Proving the ground-state spin of a seven-site cluster with 16 bonds as the repulsion varies

The seven sites have one orbital each, and the 16 bonds are 1–2–…–7, 1–4, 1–6, 1–7, 2–4, 2–6, 2–7, 3–7, 4–6, 4–7 and 5–7. The Hamiltonian is H = −t Σ hᵢⱼ + U Σ nᵢ↑nᵢ↓, where hᵢⱼ = Σσ (c†ᵢσ cⱼσ + h.c.) hops along a bond. Here t = 1, so energies are in units of t.

E(S) is the finite model's lowest energy with eight electrons and total spin S. Which spin is lowest at each point of 8 ≤ U ≤ 24?

Lower bounds are rounded down, intervals where the spin is proved are rounded inwards, and those that contain a crossing outwards. Percentages come from the printed intervals.

The one-electron levels are −4.791, −0.618, −0.209, 1 (twice), 1.618 and 2, so eight free electrons leave an open shell, with two in the two orbitals at 1. Values on a grid prove nothing in between, but each E is a minimum of functions linear in U, and so is concave. It therefore lies above the chord through any two lower bounds, between their points, and below the straight line ⟨H(U)⟩ of any one trial state, whose slope is that state's number of doubly occupied sites. The lower bounds below come from verified Cholesky factorizations (the numbers of multiplets are 588 for S = 1, 140 for S = 2 and seven for S = 3; 0.8 s in all), and the lines from the lowest state at each point, rounded upwards.

U | E(1) ≥ | line above E(1) | E(2) ≥ | line above E(2) | E(3) ≥ | line above E(3) | other spins ≥
8 | 2.5843 | −6.4917 + 1.1346U | 2.8703 | −5.6525 + 1.0654U | 3.2087 | −4.7912 + 1.0001U | 2.8953
14 | 9.0665 | −5.602 + 1.0478U | 9.1007 | −5.2144 + 1.0226U | 9.2087 | −4.7912 + 1.0001U | 9.5045
16 | 11.1505 | −5.4412 + 1.037U | 11.1403 | −5.1377 + 1.0174U | 11.2087 | −4.7912 + 1.0001U | 11.6162
24 | 19.3503 | −5.054 + 1.0169U | 19.2339 | −4.9549 + 1.0079U | 19.2087 | −4.7912 + 1.0001U | 19.8865

The lines above E(1) from U = 8 and 14 meet at U ≈ 10.250, at a height of 5.1380. The nearest rival chord, under E(2), is at 5.2067 there and clears both ends too, so S = 1 on that whole interval. Between U = 14 and 16, the chord under E(2) minus the line −5.602 + 1.0478U above E(1) goes from 0.0335 to −0.0225, which gives S = 1 from 14 up to 15.196. Between U = 16 and 14, the chord under E(1) minus the line −5.1377 + 1.0174U above E(2) goes from 0.0098 to −0.0394, which gives S = 2 from 16 down to 15.61. Between U = 24 and 16, the chord under E(2) minus the line −4.7912 + 1.0001U above E(3) goes from 0.0227 to −0.0701, which gives S = 3 from 24 down to 22.05. The points were chosen one at a time, each near the middle of a long stretch that was still open. Using every interval's chords and the lines from its two ends, they decide this much:

point added | proved | share of the range left open
8 and 24 | S = 1 on (8, 10.54); S = 3 on (23, 24) | 78%
16 | S = 1 on (8, 12.76); S = 2 on (15.82, 20.7); S = 3 on (22.05, 24) | 28%
14 | S = 1 on (8, 15.38); S = 2 on (15.61, 20.7); S = 3 on (22.05, 24) | 9.9%

The triplet and the quintet cross somewhere in 15.38 ≤ U ≤ 15.61. At U = 16 their lines' slopes are 1.037 and 1.0174, so raising U favours the quintet. The quintet and the septet cross somewhere in 20.70 ≤ U ≤ 22.05. At U = 24 their lines' slopes are 1.0079 and 1.0001, so raising U favours the septet.